The saturation field of a Heisenberg magnet on an infinite decorated chain of three sites per cell

Site i has spin sᵢ and spin vector Sᵢ (ħ = 1). H is the sum of h over all shifts of the site numbers by multiples of 3. When −BΣᵢ Sᵢᶻ is added, the fully polarized state is a ground state exactly when B ≥ B*. Enclose B* for
  (a) h = S₁·S₂ + S₂·S₃ + S₂·S₅ + S₃·S₄ + S₃·S₆, with all spins 3/2
  (b) h = S₁·S₂ + S₂·S₃ + S₂·S₅ + S₃·S₄ + S₃·S₆, with spin 1 on site 1; 1/2 on sites 2 and 3
  (c) h = S₁·S₂ + S₂·S₃ + 2S₂·S₅ + 3S₃·S₄ + 2S₃·S₆, with spin 1 on sites 1 and 2; 1/2 on site 3
  (d) h = 2S₁·S₂ + S₂·S₃ + 2S₂·S₅ + 2S₃·S₄ + 2S₃·S₆, with all spins 3/2

Bounds are rounded outwards (lower ones down, upper ones up). Percentages come from the rounded numbers as printed.

(a) Put nᵢ = sᵢ − Sᵢᶻ ≥ 0 and let J be the couplings. Counted from the polarized state, the energy is Σ Jnᵢnⱼ + Σ (B − Σⱼ Jsⱼ)nᵢ plus the transverse exchange. With |A|² = A†A, that exchange is the cross part of W/2, where
  W = (2/13)|2S₁⁺ + S₂⁺|² + (3/13)|3S₁⁺ + S₂⁺|² + |S₂⁺ + S₃⁺|² + |S₂⁺ + S₅⁺|² + (2/13)|S₃⁺ + 2S₄⁺|² + (3/13)|S₃⁺ + 3S₄⁺|² + |S₃⁺ + S₆⁺|² + translates.
The rest of W is Σ κᵢSᵢ⁻Sᵢ⁺, and Sᵢ⁻Sᵢ⁺ = nᵢ(2sᵢ + 1 − nᵢ) ≤ 2sᵢnᵢ. Both W and Σ Jnᵢnⱼ are nonnegative and can be dropped. So no number of flips lowers the energy once B ≥ Σⱼ Jsⱼ + κᵢsᵢ at every site:
site | Σⱼ Jsⱼ | κᵢ | field
1 | 3 | 8/13 + 27/13 + 8/13 + 27/13 = 70/13 | 144/13
2 | 6 | 2/13 + 3/13 + 1 + 1 + 1 = 44/13 | 144/13
3 | 6 | 1 + 2/13 + 3/13 + 1 + 1 = 44/13 | 144/13
So B* ≤ 144/13.

One magnon, made by Σ uᵢSᵢ⁻, lowers the energy if B < Σ Jsᵢsⱼ(uᵢ − uⱼ)²/Σ sᵢuᵢ². With u = (−1, 3, −3), changing sign from cell to cell,
  B* ≥ [(9/2)·4² + (27/4)·6²]/[(3/2)·1² + 3·3²] = 210/19 ≥ 11.0526.

Hence 11.0526 ≤ B* ≤ 11.0770, a gap of 0.22% of the lower bound.

(b) Now
  W = (2/13)|2S₁⁺ + S₂⁺|² + (3/26)|3S₁⁺ + 2S₂⁺|² + |S₂⁺ + S₃⁺|² + |S₂⁺ + S₅⁺|² + (2/13)|S₃⁺ + 2S₄⁺|² + (3/26)|2S₃⁺ + 3S₄⁺|² + |S₃⁺ + S₆⁺|² + translates.
It is enough that B reach these fields:
site | Σⱼ Jsⱼ | κᵢ | field
1 | 1 | 8/13 + 27/26 + 8/13 + 27/26 = 43/13 | 56/13
2 | 5/2 | 2/13 + 6/13 + 1 + 1 + 1 = 47/13 | 56/13
3 | 5/2 | 1 + 2/13 + 6/13 + 1 + 1 = 47/13 | 56/13
So B* ≤ 56/13.

With u = (−1, 3, −3), changing sign from cell to cell,
  B* ≥ [4² + (3/4)·6²]/[1² + 3²] = 43/10 = 4.3.

Hence 4.3 ≤ B* ≤ 4.3077, a gap of 0.18% of the lower bound.

(c) Now
  W = (13/51)|3S₁⁺ + S₂⁺|² + (1/17)|4S₁⁺ + S₂⁺|² + (9/34)|S₂⁺ + 2S₃⁺|² + (8/51)|S₂⁺ + 3S₃⁺|² + 2|S₂⁺ + S₅⁺|² + (1/2)|2S₃⁺ + 3S₄⁺|² + 2|S₃⁺ + S₆⁺|² + translates.
It is enough that B reach these fields:
site | Σⱼ Jsⱼ | κᵢ | field
1 | 5/2 | 39/17 + 16/17 + 9/2 = 263/34 | 174/17
2 | 11/2 | 13/51 + 1/17 + 9/34 + 8/51 + 2 + 2 = 161/34 | 174/17
3 | 6 | 18/17 + 24/17 + 2 + 2 + 2 = 144/17 | 174/17
So B* ≤ 174/17.

With u = (−1, 4, −3), changing sign from cell to cell,
  B* ≥ [5² + (1/2)·7² + 2·8² + (3/2)·4² + (1/2)·6²]/[1² + 4² + (1/2)·3²] = 439/43 ≥ 10.2093.

Hence 10.2093 ≤ B* ≤ 10.2353, a gap of 0.25% of the lower bound.

(d) Now
  W = (10/13)|2S₁⁺ + S₂⁺|² + (2/13)|3S₁⁺ + S₂⁺|² + |S₂⁺ + S₃⁺|² + 2|S₂⁺ + S₅⁺|² + (10/13)|S₃⁺ + 2S₄⁺|² + (2/13)|S₃⁺ + 3S₄⁺|² + 2|S₃⁺ + S₆⁺|² + translates.
It is enough that B reach these fields:
site | Σⱼ Jsⱼ | κᵢ | field
1 | 6 | 40/13 + 18/13 + 40/13 + 18/13 = 116/13 | 252/13
2 | 21/2 | 10/13 + 2/13 + 1 + 2 + 2 = 77/13 | 252/13
3 | 21/2 | 1 + 10/13 + 2/13 + 2 + 2 = 77/13 | 252/13
So B* ≤ 252/13.

With u = (−3, 7, −7), changing sign from cell to cell,
  B* ≥ [9·10² + (45/4)·14²]/[(3/2)·3² + 3·7²] = 2070/107 ≥ 19.3457.

Hence 19.3457 ≤ B* ≤ 19.3847, a gap of 0.20% of the lower bound.